Ranking 4 shapes of H₆⁵⁺

Shape I: Sites 1–6 are fixed in the xy plane at (0,0), (1,1), (2,2), (3,1), (5,1) and (6,0), with x in units of 0.8 and y in units of 0.8√3.
Shape II: Sites 1–6 are fixed in the xy plane at (0,1), (1,0), (3,0), (4,1), (6,1) and (8,1), with x in units of 0.8 and y in units of 0.8√3.
Shape III: Sites 1–6 are fixed in the xy plane at (0,1), (1,0), (3,0), (3,2), (4,1) and (6,1), with x in units of 0.8 and y in units of 0.8√3.
Shape IV: Sites 1–6 are fixed in the xy plane at (0,2), (1,1), (2,0), (4,0), (5,1) and (6,2), with x in units of 0.8 and y in units of 0.8√3.
Each site holds a proton. An electron in ℝ³ has H = −½Δ − Σ Zᵢ/rᵢ in atomic units, Zᵢ being the 6 charges and rᵢ its distances to them. How do I, II, III and IV rank by the ground energy E, and by E + U with the nuclear repulsion U?

Bounds are rounded outwards (lower ones down, upper ones up). Differences and the percentage come from the printed bounds.

First, each one's point group, its repulsion, and the upper bound from an atomic orbital exp(−Zᵢrᵢ) on the best site:
I (Cs): U = 6/1.6 + 3/√7.68 + 2/3.2 + 3/√17.92 + 1/4.8 is in [6.3745, 6.3746]. Site 4 feels the potential 3/1.6 + 2/2.77 ≈ 2.60, and gives E ≤ −2.88.
II (Cs): U = 5/1.6 + 3/√7.68 + 2/3.2 + 2/√17.92 + 1/4.8 + 1/√33.28 + 1/6.4 is in [5.8429, 5.8430]. Site 4 feels the potential 2/1.6 + 1/2.77 + 2/3.2 ≈ 2.24, and gives E ≤ −2.59.
III (Cs): U = 5/1.6 + 6/√7.68 + 2/3.2 + 1/√17.92 + 1/4.8 is in [6.3596, 6.3597]. Site 5 feels the potential 3/1.6 + 1/2.77 + 1/3.2 ≈ 2.55, and gives E ≤ −2.84.
IV (C₂v): U = 5/1.6 + 2/√7.68 + 3/3.2 + 4/√17.92 + 1/4.8 is in [5.9374, 5.9375]. Site 2 feels the potential 2/1.6 + 1/2.77 + 1/3.2 + 1/4.23 ≈ 2.16, and gives E ≤ −2.51.

By Lieb's monotonicity theorem, E can't fall if none of the 15 distances shrinks.
E(I) ≤ E(IV): going from one to the other stretches R₁₄ from 2.77 to 4.23, R₂₄ from 1.6 to 2.77 and R₄₆ from 2.77 to 3.2.

Write E = −k²/2. Relative to −½Δ + k²/2, each k/rᵢ has the eigenvalue 1/n on the nth shell of Sturmians (hydrogen orbitals with exponent k) about its site. Raising these to 1/(N+1) past shell N can only strengthen the attraction, and dropping them only weaken it, so finite matrices enclose E (Birman–Schwinger). The table has these enclosures, and how many of the 6 pairs they order.
N | I | II | III | IV | by E | by E+U | time
2 | [−3.97, −2.01] | [−3.86, −1.78] | [−3.89, −1.94] | [−3.86, −1.79] | 0 | 0 | 0.2 s
4 | [−3.24, −2.81] | [−3.00, −2.48] | [−3.16, −2.83] | [−3.00, −2.54] | 0 | 0 | 0.2 s
6 | [−3.156, −3.074] | [−2.89, −2.76] | [−3.101, −3.046] | [−2.905, −2.806] | 4 | 4 | 0.4 s
8 | [−3.144, −3.118] | [−2.868, −2.830] | [−3.091, −3.070] | [−2.889, −2.858] | 5 | 6 | 1.0 s
10 | [−3.140, −3.127] | [−2.862, −2.845] | [−3.088, −3.077] | [−2.885, −2.870] | 6 | 6 | 4.5 s

With the best bounds above, the differences in E are III − I in [0.039, 0.063], IV − III in [0.192, 0.218] and II − IV in [0.008, 0.040]. So I < III < IV < II. The widest enclosure is 6.4% of the least difference between I and II, 0.265. The single orbitals wrongly put II below IV. The differences in E + U are IV − II in [0.054, 0.087], I − IV in [0.167, 0.196] and III − I in [0.024, 0.049]. So II < IV < I < III. I beats III although its nuclei repel more.